A ring of 15 squares around 1/4 of a flux quantum

A · · · · ·
B C D E F G
H ○ ○ ○ I J
K L M N O ·

A flux f = 1/4 threads the hole ○, and the lettered unit squares are field-free, with Neumann walls. Bound the lowest eigenvalue λ₁ of the continuum magnetic Laplacian.

Bounds, including those on the difference between two levels, are rounded outwards (lower ones down, upper ones up). Gaps and that difference come from the printed bounds.

For an upper bound, let ψ have constant modulus, and let its phase change only across the strips from the hole to the outside: C, D, E, H, L, M and N of length 1; IJ of length 2. They add like resistors, to Σ1/length = 15/2, so λ₁ ≤ (π/2)²/(15×15/2) ≤ 0.0220.

From below, split ψ into its means on the squares and a remainder, which costs at least π². That gives 1/λ₁ ≤ 1/a + 1/π², where a is the lowest level of the squares' graph Laplacian, with the phase π/2 on KL. Less 0.0138, that matrix has these Gaussian pivots:

square | neighbours | diagonal | pivot
A | B | 0.9862 | 0.986
B | A C H | 2.9862 | 1.972
C | B D | 1.9862 | 1.479
D | C E | 1.9862 | 1.310
E | D F | 1.9862 | 1.223
F | E G I | 2.9862 | 2.168
G | F J | 1.9862 | 1.525
H | B K | 1.9862 | 1.132
I | F J O | 2.9862 | 2.371
J | G I | 1.9862 | 0.603
K | H L | 1.9862 | 1.074
L | K M | 1.9862 | 1.055
M | L N | 1.9862 | 1.038
N | M O | 1.9862 | 1.023
O | I N | 1.9862 | 0.0014

All 15 are positive, so a > 0.0138 and λ₁ ≥ 0.0137. On Crouzeix–Raviart triangles of diameter h:

h | edges | Liu's bound | linear Ritz | gap/Ritz | time
1 | 104 | 0.0150 | 0.0179 | 16% | 10 ms
1/2 | 388 | 0.0158 | 0.0170 | 7.1% | 20 ms
1/4 | 1496 | 0.01613 | 0.01659 | 2.8% | 40 ms
1/8 | 5872 | 0.01626 | 0.01645 | 1.2% | 0.2 s

Given Liu's bound on a higher level, Lehmann–Goerisch with quartic elements encloses two.

f | graph bound | given | λ₁ | λ₂ | strips' bound
1/12 | 0.00154 | λ₃ ≥ 0.337 | 0.001830 to 0.001831 | 0.1856 to 0.1858 | π²/4050 ≤ 0.00244
1/6 | 0.00619 | λ₃ ≥ 0.362 | 0.007303 to 0.007304 | 0.1642 to 0.1643 | 2π²/2025 ≤ 0.00975
1/4 | 0.0137 | λ₃ ≥ 0.393 | 0.01635 to 0.01636 | 0.1384 to 0.1385 | π²/450 ≤ 0.0220
1/3 | 0.0244 | λ₃ ≥ 0.422 | 0.02883 to 0.02884 | 0.1124 to 0.1125 | 8π²/2025 ≤ 0.0390
5/12 | 0.0374 | λ₃ ≥ 0.444 | 0.04430 to 0.04431 | 0.08846 to 0.08847 | π²/162 ≤ 0.0610
1/2 | 0.0485 | λ₃ ≥ 0.452 | 0.05745 to 0.05747 | 0.07240 to 0.07241 | 2π²/225 ≤ 0.0878

At f = 1/2 they avoid crossing by 0.0149 to 0.0150, and the lower quartic state has these probabilities, in percent and uncertified:

 3.6    ·    ·    ·    ·    ·
 2.9  5.0  8.0 10.7 12.5 13.4
 1.0    ○    ○    ○ 11.5 12.9
 0.1  0.5  2.5  6.0  9.4    ·